Rydberg blockade on a 36-site patch of the honeycomb lattice, at detuning Δ = 2

36 atoms sit on a triangular grid of spacing 1 (dots are empty):
   .   .   .   .   1   .   .
 .   .   .   .   2   .   .   .
   .   3   4   .   5   6   .
 .   .   .   7   8   .   9   .
   .  10  11   .  12  13   .
14  15   .  16  17   .  18  19
   .  20  21   .  22  23   .
 .   .   .  24  25   .  26   .
   .   .  27   .  28  29   .
 .   .   .  30  31   .  32   .
   .   .  33   .  34  35   .
 .   .   .  36   .   .   .   .
A radius of 1.3 blockades 43 pairs. No such pair may be doubly excited. In units of half the Rabi frequency, H = −Σ σˣᵢ − Δk on the allowed configurations, where k counts excited atoms and Δ = 2. Bound the lowest energy E₀.

Bounds, including those on Hψ/ψ, ⟨k⟩ and the cliques' levels, are rounded outwards (lower ones down, upper ones up). Widths come from the printed bounds.

Keeping the blockade only inside the cliques {1,2}, {3,4}, {5,6}, {7,8}, {9}, {10,11}, {12,13}, {14,15}, {16,17}, {18,19}, {20,21}, {22,23}, {24,25}, {26}, {27,30}, {28,31}, {29,32}, {33,36}, {34,35} enlarges the space, which can only lower the energy. Each clique is then a superatom whose drive grows as √size, with lowest level −(2 + √(4 + 4×2))/2 > −2.733 and −(2 + √(4 + 4×1))/2 > −2.415, so E₀ ≥ −17×2.733 − 2×2.415 = −51.291. Keeping it inside the larger parts {1…18} and {19…36}, with 6208 and 6496 states, certified diagonalization gives E₀ ≥ −24.187 − 24.188 = −48.375.

Off-diagonal elements are ≤ 0, so E₀ ≥ min Hψ/ψ for any ψ > 0 (Barta). The N(k) configurations with k excitations leave at most F(k) atoms free to be excited. Take ψ = 1.43ᵏ. Then Hψ/ψ (last column) is lowest for an excited set that leaves the most free:
k | N | F | −k/1.43 − 2k − 1.43F ≥
0 | 1 | 36 | −51.48
1 | 36 | 34 | −51.32
2 | 587 | 32 | −51.16
3 | 5747 | 30 | −51
4 | 37,761 | 28 | −50.84
5 | 176,310 | 26 | −50.68
6 | 604,262 | 24 | −50.52
7 | 1,548,605 | 22 | −50.36
8 | 2,996,042 | 20 | −50.2
9 | 4,388,035 | 18 | −50.04
10 | 4,852,042 | 17 | −51.31
11 | 4,018,989 | 15 | −51.15
12 | 2,461,720 | 13 | −50.99
13 | 1,094,807 | 11 | −50.83
14 | 345,116 | 9 | −50.67
15 | 74,882 | 7 | −50.5
16 | 10,848 | 5 | −50.34
17 | 1029 | 3 | −50.18
18 | 63 | 2 | −51.45
19 | 2 | 0 | −51.29
So this ψ gives E₀ ≥ −51.48. From above, ψ = 3.7ᵏ weights the rows by N×13.69ᵏ, mostly k = 14 (3.7%), k = 15 (11.0%), k = 16 (21.8%), k = 17 (28.3%), k = 18 (23.8%) and k = 19 (10.3%). The unrounded weights give ⟨k⟩ ≥ 16.851, so E₀ ≤ −(2 + 2/3.7)⟨k⟩ ≤ −42.81.

Now let ψ be any function of k. Barta gives E₀ ≥ −50.61 if every ratio r(k) = ψ(k+1)/ψ(k) has F(k)r(k) ≤ 50.61 − 2k − k/r(k−1). Rounding each down:
  r(0) = 50.61/36 → 1.405
  r(1) = (50.61 − 2 − 1/1.405)/34 → 1.408
  r(2) = (50.61 − 4 − 2/1.408)/32 → 1.412
  r(3) = (50.61 − 6 − 3/1.412)/30 → 1.416
  then 1.42, 1.426, 1.433, 1.442, 1.453, 1.467, 1.399, 1.383, 1.379, 1.38, 1.385, 1.397, 1.431, 1.576, 1.594
and finally 50.61 − 38 − 19/1.594 ≈ 0.69 ≥ 0. This is a tridiagonal eigenproblem with squared off-diagonals (k+1)F(k) = 36, 68, 96, 120, 140, 156, 168, 176, 180, 180, 187, 180, 169, 154, 135, 112, 85, 54, 38. Rayleigh's upper bound replaces F(k) by its mean (k+1)N(k+1)/N(k), giving 36, 65.2, 88.1, 105, 117, 123, 126, 124, 119, 111, 100, 88.2, 75.2, 61.8, 48.8, 37.1, 27.4, 19.8, 11.5.

Barta's and Rayleigh's bounds, each optimized separately, with parameters counted after symmetry and widths relative to the 4.89 that driving provably gains below −38:
  ψ(k), from the two tridiagonal eigenvalues (19 parameters): [−50.61, −42.89], 158%
The larger parts do better from below, and narrow that to [−48.375, −42.89], 112%.

Elsewhere ψ(k) gives [−8.10, −7.65] at Δ = −4, [−25.80, −21.02] at Δ = 0 and [−381.86, −380.57] at Δ = 20. For large Δ the ends approach −19Δ − 38/Δ and −19Δ − 11.5/Δ.